Two qubits with antisymmetric exchange, and two modes with bond and transverse coupling

With Pauli matrices X, Y, Z and untruncated oscillators a and b, in units of a's quantum,
H = 1.5(Z₁ + Z₂) + 0.25(X₁Z₂ − Z₁X₂) + a†a + 0.5b†b + 0.2(X₁Z₂ − Z₁X₂)(a + a†) + 0.3(X₁ − X₂)(b + b†).
Bound the ground energy E from below, by sums of squares and by constraints on the ground state's moments.

Bounds are rounded outwards (lower ones down, upper ones up). Gaps and percentages come from the printed numbers, unless stated otherwise.

H is real. A Ritz state with up to 8 quanta gives E ≤ −3.15067783, which is S ≈ 0.109 below the uncoupled level at −3.0414. Dropping the squares A†A with A = 0.2(X₁Z₂ − Z₁X₂) + a and 0.5A†A with A = 0.6(X₁ − X₂) + b leaves −0.44 + 1.5(Z₁ + Z₂) + 0.36X₁X₂ + 0.25(X₁Z₂ − Z₁X₂) + 0.08Y₁Y₂, so E ≥ −3.4968, a gap of 3.2 S.

Any other squares A†A may be dropped too, if what remains acts on the qubits alone. Letting A combine a, a†, b, b† and qubit operators of the same symmetry gives −3.1608, closing 97% of that gap. Further terms in A, the best pair first, with the runners-up in brackets:
Z₁Z₂b and Z₁Z₂b†: −3.1529, 99% closed (in their place, the pair with Z₁Z₂a would reach about −3.1538 and that with Z₁a −3.1547).

Pruned and rounded, such a certificate is H = R + Σ Qᵢⱼvᵢ†vⱼ, with Q positive semidefinite and given by its lower triangle:
v = (1, X₁Z₂, iY₁Z₂, Z₁X₂, iZ₁Y₂, a, a†, Z₁Z₂b, Z₁Z₂b†),
Q = [0.071; 0.125, 0.486; −0.112, −0.479, 0.491; −0.125, −0.27, 0.263, 0.486; 0.112, 0.263, −0.272, −0.479, 0.491; −0.027, 0.132, −0.067, −0.132, 0.067, 0.985; 0.027, 0.068, −0.067, −0.068, 0.067, 0, 0.015; 0.052, −0.117, 0.188, 0.117, −0.188, 0.024, −0.011, 0.455; −0.052, −0.117, 0.112, 0.117, −0.112, 0.011, −0.024, 0, 0.045].
Expanding reproduces H's terms with oscillators, for example:
X₁b: 0.188 + 0.112 = 0.3
X₂b: −0.188 − 0.112 = −0.3
X₁Z₂a: 0.132 + 0.068 = 0.2
Z₁X₂a: −0.132 − 0.068 = −0.2
a†a: 0.985 + 0.015 = 1
b†b: 0.455 + 0.045 = 0.5
a: −0.027 + 0.027 = 0
iY₁b: 0.117 − 0.117 = 0
iY₂b: −0.117 + 0.117 = 0
iY₁Z₂a: 0.067 − 0.067 = 0
What remains is R = −2.085 + 0.542(Z₁ + Z₂) + 0.544X₁X₂ + 0.54Y₁Y₂, whose lowest eigenvalue gives E ≥ −3.17. This short version closes 94% of the first gap.

Allowing every A that is linear in the oscillators is the same as minimizing ⟨H⟩ over moments of degree 2 with all ⟨A†A⟩ ≥ 0, and gives −3.150771. An eigenstate also has ⟨[H, O]⟩ = 0, which that optimum violates. Of the most violated cases, these four gain most, with shares from unrounded bounds:
[H, Z₁X₂a] = 0.2 − 0.2Y₁Y₂ − Z₁X₂a + 3iZ₁Y₂a − 0.6i(Y₁X₂ab + Y₁X₂b†a) has the mean −0.0017. Imposed alone, it closes under 1% of what is left.
[H, X₁Z₂a] = −0.2 + 0.2Y₁Y₂ − X₁Z₂a + 3iY₁Z₂a + 0.6i(X₁Y₂ab + X₁Y₂b†a) has the mean 0.0017. Imposed alone, it closes under 1% of what is left.
[H, iY₁a] = −0.2(X₁X₂ + Z₁Z₂) + 3X₁a − iY₁a − 0.5(X₁X₂a + Z₁Z₂a) − 0.6(Z₁ab + Z₁b†a) − 0.4(X₁X₂a² + X₁X₂a†a + Z₁Z₂a² + Z₁Z₂a†a) has the mean −0.0018. Imposed alone, it closes under 1% of what is left.
[H, iY₂a] = 0.2(X₁X₂ + Z₁Z₂) + 3X₂a − iY₂a + 0.5(X₁X₂a + Z₁Z₂a) + 0.6(Z₂ab + Z₂b†a) + 0.4(X₁X₂a² + X₁X₂a†a + Z₁Z₂a² + Z₁Z₂a†a) has the mean 0.0018. Imposed alone, it closes under 1% of what is left.
A ground state has ⟨O†[H, O]⟩ ≥ 0 as well, since O cannot lower its energy. The cases that limit the fourth moments are
O = a²: ⟨0.4(X₁Z₂a†²a − Z₁X₂a†²a) + 2a†²a²⟩ ≤ 0.
O = ab: ⟨0.3(X₁a†b†a − X₂a†b†a) + 0.2(X₁Z₂a†b†b − Z₁X₂a†b†b) + 1.5a†b†ab⟩ ≤ 0.
O = b²: ⟨0.6(X₁b†²b − X₂b†²b) + b†²b²⟩ ≤ 0.

In the table O runs over the products whose commutator fits the degree, and ⟨Oᵢ†[H, Oⱼ]⟩ is a positive matrix.
constraints | moments | lower bound | gap/S | time
degree 2: squares | 125 | −3.150771 | 8.5e-4 | 30 ms
and [H, O] | 125 | −3.150715 | 3.4e-4 | 40 ms
and O†[H, O] | 125 | −3.150715 | 3.4e-4 | 90 ms
degree 4: squares alone | 571 | −3.150771 | 8.5e-4 | 0.8 s
and O†[H, O] for O = a², ab, b² | 571 | −3.1506798 | 1.8e-5 | 0.7 s
and [H, O] | 571 | −3.15067847 | 5.9e-6 | 1 s
and O†[H, O] | 571 | −3.15067792* | 8.3e-7 | 2 s
*Proved, but the solver was too inaccurate to tell whether these constraints give more.
Squares of degree 4 alone gain nothing, as their quartic terms cannot cancel. The solver's residuals are bounded with the ground state's ‖aᵏψ‖ ≤ 0.4ᵏ and ‖bᵏψ‖ ≤ 1.2ᵏ, which follow from taking those powers for O. Maximizing ⟨H⟩ under the last row's constraints gives E ≤ −3.1506777 with no trial state.

With ⟨H⟩ held below the Ritz bound, the sixth row encloses these moments of the equal mixture of ground states:
moment | first row's optimum (uncertified) | proved
⟨Z₁⟩ | −0.943 | [−0.9431, −0.9430]
⟨Z₂⟩ | −0.943 | [−0.9431, −0.9430]
⟨X₁Z₂⟩ | −0.263 | [−0.2635, −0.2634]
⟨Z₁X₂⟩ | 0.263 | [0.2634, 0.2635]
⟨X₁b⟩ | −0.176 | [−0.1757, −0.1756]
⟨X₂b⟩ | 0.176 | [0.1756, 0.1757]
⟨X₁Z₂a⟩ | −0.077 | [−0.0768, −0.0766]
⟨Z₁X₂a⟩ | 0.077 | [0.0766, 0.0768]
⟨a²⟩ | 0.031 | [0.0306, 0.0307]